28 + 5 + 1 unequal charges on the sphere S³ with the logarithmic repulsion −ln r

34 classical particles lie on the unit sphere in ℝ⁴: 28 of kind A with charge q = 1, 5 of kind B with charge q = 3 and 1 of kind C with charge q = 4. A pair at chord distance r has the energy qq′ times −ln r. Enclose the lowest total energy E₀.

Bounds are rounded outwards (lower ones down, upper ones up). Unless stated otherwise, gaps come from the printed bounds, and shares of the gap are rounded so that they add up.

With t = x·y = 1 − r²/2, two unit charges have f(t) = −½ ln(2 − 2t). The zonal polynomials of S³ are P₁ = t, P₂ = (4t² − 1)/3, P₃ = 2t³ − t, P₄ = (16t⁴ − 12t² + 1)/5, … By the addition theorem, Σ_ij z_i z_j P_k(t_ij) ≥ 0 for any weights z.

First take z = q. Then any h = Σ c_k P_k ≤ f with c₁, c₂, … ≥ 0 gives E₀ ≥ [2209c₀ − 89h(1)]/2, as Σq = 47 and Σq² = 89. That is the Delsarte–Yudin problem for M = 2209/89 ≈ 24.82 equal particles. If their low multipoles vanished, a particle's partners would have Σ t^j = M⟨t^j⟩ − 1, with the uniform average ⟨t^j⟩, that is −1, 5.2051, −1, 2.1025, −1, 0.9391, … The best h of degree m touches f at the nodes t of their Gauss or Radau rule, with weights w, and proves 44.5 Σ w f. The table uses the unrounded t and w.
m | t (w) | f(t) | lower bound
1 | −0.042 (23.82) | −0.3671 | −389.2
2 | −1 (4.55), 0.184 (19.27) | −0.6931, −0.2447 | −350.3
3 | −0.542 (11.05), 0.391 (12.77) | −0.5633, −0.09852 | −332.97
4 | −1 (1.43), −0.363 (11.97), 0.459 (10.42) | −0.6931, −0.5015, −0.03960 | −329.66
5 | −0.804 (3.71), −0.237 (10.77), 0.486 (9.33) | −0.6415, −0.4528, −0.01399 | −328.89

A single h touches f at the same t for all pairs, whatever their charges. Instead give pairs of the kinds a and b their own h_ab = c_ab + Σ G_k[a, b] P_k ≤ f. If the matrices G_k are positive semidefinite, each multipole term T_k = ½ Σ_ij q_i q_j G_k[a_i, a_j] P_k(t_ij) is nonnegative, and E is a constant plus Σ_pairs qq′(f − h_ab) + Σ T_k. A certificate of degree 3, checked in interval arithmetic, is
h_AA = −0.27473 + 0.6052 P₁ + 0.248 P₂ + 0.1117 P₃
h_AB = −0.27675 + 0.5859 P₁ + 0.2245 P₂ + 0.0809 P₃
h_AC = −0.27871 + 0.5765 P₁ + 0.2124 P₂ + 0.0698 P₃
h_BB = −0.28089 + 0.5674 P₁ + 0.2035 P₂ + 0.0587 P₃
h_BC = −0.28349 + 0.5582 P₁ + 0.1924 P₂ + 0.0506 P₃
The lone C has no pair of its own, and G_k[C, C] = 0.5492, 0.182, 0.0437. The G_k pass an exact positivity test, with determinants 6.0×10⁻¹², 2.1×10⁻⁹, 7.5×10⁻¹⁰. The constant is qq′c_ab for each pair, less ½q² Σ_k G_k[a, a] for each particle:
E₀ ≥ 378 × (−0.27473) + 420 × (−0.27675) + 112 × (−0.27871) + 90 × (−0.28089) + 60 × (−0.28349) − 14 × 0.9649 − 22.5 × 0.8296 − 8 × 0.7749 = −331.96176.

Semidefinite programs give the best certificates. The middle columns are the dual optimum's nearest shell with at least 0.05 partners, as t (partners), and are uncertified.
degree | A around A | A around B | A around C | B around B | B around C | lower bound | seconds
1 | −0.002 (27) | −0.047 (28) | −0.072 (28) | −0.095 (4) | −0.121 (5) | −388.9 | 0.06
2 | 0.246 (22.32) | 0.174 (21.92) | 0.135 (20.6) | 0.098 (3.38) | 0.056 (5) | −349.8 | 0.09
3 | 0.486 (13.99) | 0.368 (14.67) | 0.3 (17.12) | 0.248 (2.79) | 0.18 (2.75) | −331.94 | 0.1
5 | 0.647 (8.23) | 0.43 (12.56) | 0.373 (10.54) | 0.253 (2.03) | 0.195 (4.52) | −326.686 | 0.2
7 | 0.658 (8.43) | 0.479 (6.9) | 0.4 (7.48) | 0.302 (3.47) | 0.233 (5) | −326.132 | 0.3
12 | 0.659 (8.34) | 0.48 (6.91) | 0.399 (7.51) | 0.301 (3.46) | 0.233 (5) | −326.124 | 0.8
20 | 0.659 (8.33) | 0.48 (6.91) | 0.4 (7.49) | 0.301 (3.46) | 0.233 (5) | −326.124 | 1.3

The best of 800 numerical descents has its nearest pairs in these ranges (up to four in a row).
pairs | t (partners) | energy of all such pairs
A around A | 0.72 to 0.58 (6.29), 0.4 to 0.34 (1.5), 0.25 to −0.003 (7.36), −0.07 to −0.65 (9.64) | −101.4947
A around B | 0.56 to 0.42 (9.8), 0.3 (0.8), 0.19 (0.2), −0.09 to −0.35 (10) | −136.5645
A around C | 0.47 to 0.36 (14), −0.12 (1), −0.26 to −0.33 (10), −0.56 (1) | −33.2889
B around B | 0.27 to 0.26 (1.2), 0.2 (1.6), −0.34 (0.4), −0.47 (0.8) | −27.9241
B around C | 0.19 (2), −0.44 (2), −0.92 (1) | −26.6226
So −326.124 ≤ E₀ ≤ −325.894. Relative to the correlation energy (the 60.89 saved over random positions), the gap is 4.9% with a single h of degree 5, and with matrices 103% at degree 1, 39% at 2, 9.9% at 3, 1.3% at 5, 0.39% at 7, 0.38% at 12 and 0.38% at 20.

From unrounded values, the last gap comes from f − h on AA pairs (20%), f − h on AB pairs (19%), T₆ (11%), f − h on BB pairs (9%) and other terms, each no larger (41% in all). In the degree-20 certificate, the top eigenvectors of G₁, G₂, …, times the charges, weight a C 3.74, 3.12, 2.15, 0.92, −0.34, −1.39 times as much as an A, against the charge ratio 4.